An electron and a repulsive charge in a disc with a harmonic potential and a Neumann wall: local-energy bounds

In effective atomic units, H = −½∇² + 1/r + 0.00125r² acts in the 2D continuum region r < 8, with ∂ψ/∂r = 0 at r = 8. States go as e^(imφ). Bound E, the lowest level with m = −1, from both sides. Levels are counted within that sector.

Bounds, including intermediate ones, are rounded outwards (lower ones down, upper ones up). Gaps and shortfalls come from the printed numbers.

Since 1/r + 0.00125r² ≥ 0.203, and the lowest level without it is at least 0.02648, E ≥ 0.2294.

Put r = 8x and write the radial function as r f(x). On 0 < x < 1,
  Hf = [−25x f″ − 75f′ + (400 + 256x³)f]/(3200x).
The boundary condition is f′(1) = −f(1). If f > 0 inside, E lies between the extremes of the local energy e = Hf/f (Barta). For e to stay finite, f needs f′(0) = (16/3)f(0) (the cusp).

For f = a₀ + a₁x + a₂x² that means 16a₀ − 3a₁ = 0 and a₀ + 2a₁ + 3a₂ = 0, so f = 9 + 48x − 35x². Then e = (3275 − 1750x + 288x² + 1536x³ − 1120x⁴)/(3600 + 19200x − 14000x²), which is least near x = 0.78 and greatest at x = 0, so 0.238 ≤ E ≤ 131/144.

Degree 3 allows:
  f = 3 + 16x + 23x² − 26x³,
  f′ = 16 + 46x − 78x²,
  f″ = 46 − 156x,
  3200x·Hf = 1800x + 18950x² − 9632x³ + 4096x⁴ + 5888x⁵ − 6656x⁶,
  e = (900 + 9475x − 4816x² + 2048x³ + 2944x⁴ − 3328x⁵)/(4800 + 25600x + 36800x² − 41600x³).
Expand both polynomials in x^j(1 − x)^(5 − j):
j | numerator | denominator | ratio
0 | 900 | 4800 | 0.1875
1 | 13975 | 49600 | 0.2818
2 | 42084 | 187200 | 0.2248
3 | 53450 | 270400 | 0.1977
4 | 34992 | 153600 | 0.2278
5 | 7223 | 25600 | 0.2821
The denominators are positive, so f has no other zero and e is a weighted mean of the ratios. Rows 0 and 5, rounded outwards, prove 0.1875 ≤ E ≤ 0.2822.

Degree 8 does better:
  f = 18 + 96x + 121x² − 74x³ − 191x⁴ − 58x⁵ + 331x⁶ − 203x⁷ + 37x⁸,
  f′ = 96 + 242x − 222x² − 764x³ − 290x⁴ + 1986x⁵ − 1421x⁶ + 296x⁷,
  f″ = 242 − 444x − 2292x² − 1160x³ + 9930x⁴ − 8526x⁵ + 2072x⁶,
  3200x·Hf = 14200x + 76150x² + 89608x³ − 1074x⁴ − 389424x⁵ + 433181x⁶ − 204096x⁷ − 48x⁸ + 84736x⁹ − 51968x¹⁰ + 9472x¹¹,
  e = (14200 + 76150x + 89608x² − 1074x³ − 389424x⁴ + 433181x⁵ − 204096x⁶ − 48x⁷ + 84736x⁸ − 51968x⁹ + 9472x¹⁰)/(57600 + 307200x + 387200x² − 236800x³ − 611200x⁴ − 185600x⁵ + 1059200x⁶ − 649600x⁷ + 118400x⁸).
Expand both polynomials in x^j(1 − x)^(10 − j):
j | numerator | denominator | ratio
0 | 14200 | 57600 | 0.24653
1 | 218150 | 883200 | 0.24700
2 | 1413958 | 5744000 | 0.24616
3 | 5161190 | 20832000 | 0.24775
4 | 11490682 | 46473600 | 0.24725
5 | 16265431 | 66080000 | 0.24615
6 | 14932319 | 60582400 | 0.24648
7 | 8807956 | 35619200 | 0.24728
8 | 3217336 | 13020800 | 0.24709
9 | 667033 | 2710400 | 0.24610
10 | 60737 | 246400 | 0.24650
Rows 9 and 3, rounded outwards, prove 0.24610 ≤ E ≤ 0.24776. Subdivision sharpens that to 0.24642 ≤ E ≤ 0.24697, with e least near x = 0.96.

The next level in the sector is Δ ≈ 0.276 higher. Polynomials fitted to flatten e about a numerical solution's energy, checked exactly, give:
degree | lower | upper | gap/Δ | seconds
4 | 0.225 | 0.271 | 0.17 | 0.006
6 | 0.2452 | 0.2481 | 0.011 | 0.01
8 | 0.24658 | 0.24670 | 4.3e-4 | 0.01
10 | 0.2466377 | 0.2466409 | 1.2e-5 | 0.02
13 | 0.246639325 | 0.246639344 | 6.9e-8 | 0.03

At E ≈ 0.24664 the eigenfunction's series begins 1 + 5.33x + 6.72x² − 4.06x³ − 11.1x⁴ + 0.137x⁵, and f/18 begins 1 + 5.33x + 6.72x² − 4.11x³ − 10.6x⁴ − 3.22x⁵. The printed f of degree 8 has ⟨r⟩ ≈ 6.441, against 6.442 for the eigenfunction (both uncertified). Its bounds are 0.0020 Δ apart, while its mean energy is only 2.0e-7 Δ above E (from unrounded values). The comparison bound falls short of the best upper bound by 0.062 Δ (potential's minimum).

The sector's lowest level of H + g/r is concave in g, with slope ⟨1/r⟩. Local-energy bounds put it above 0.26282 at g = 0.1, above 0.23032 at g = −0.1 and below 0.24664 at g = 0. The two chords give 0.1618 ≤ ⟨1/r⟩ ≤ 0.1632.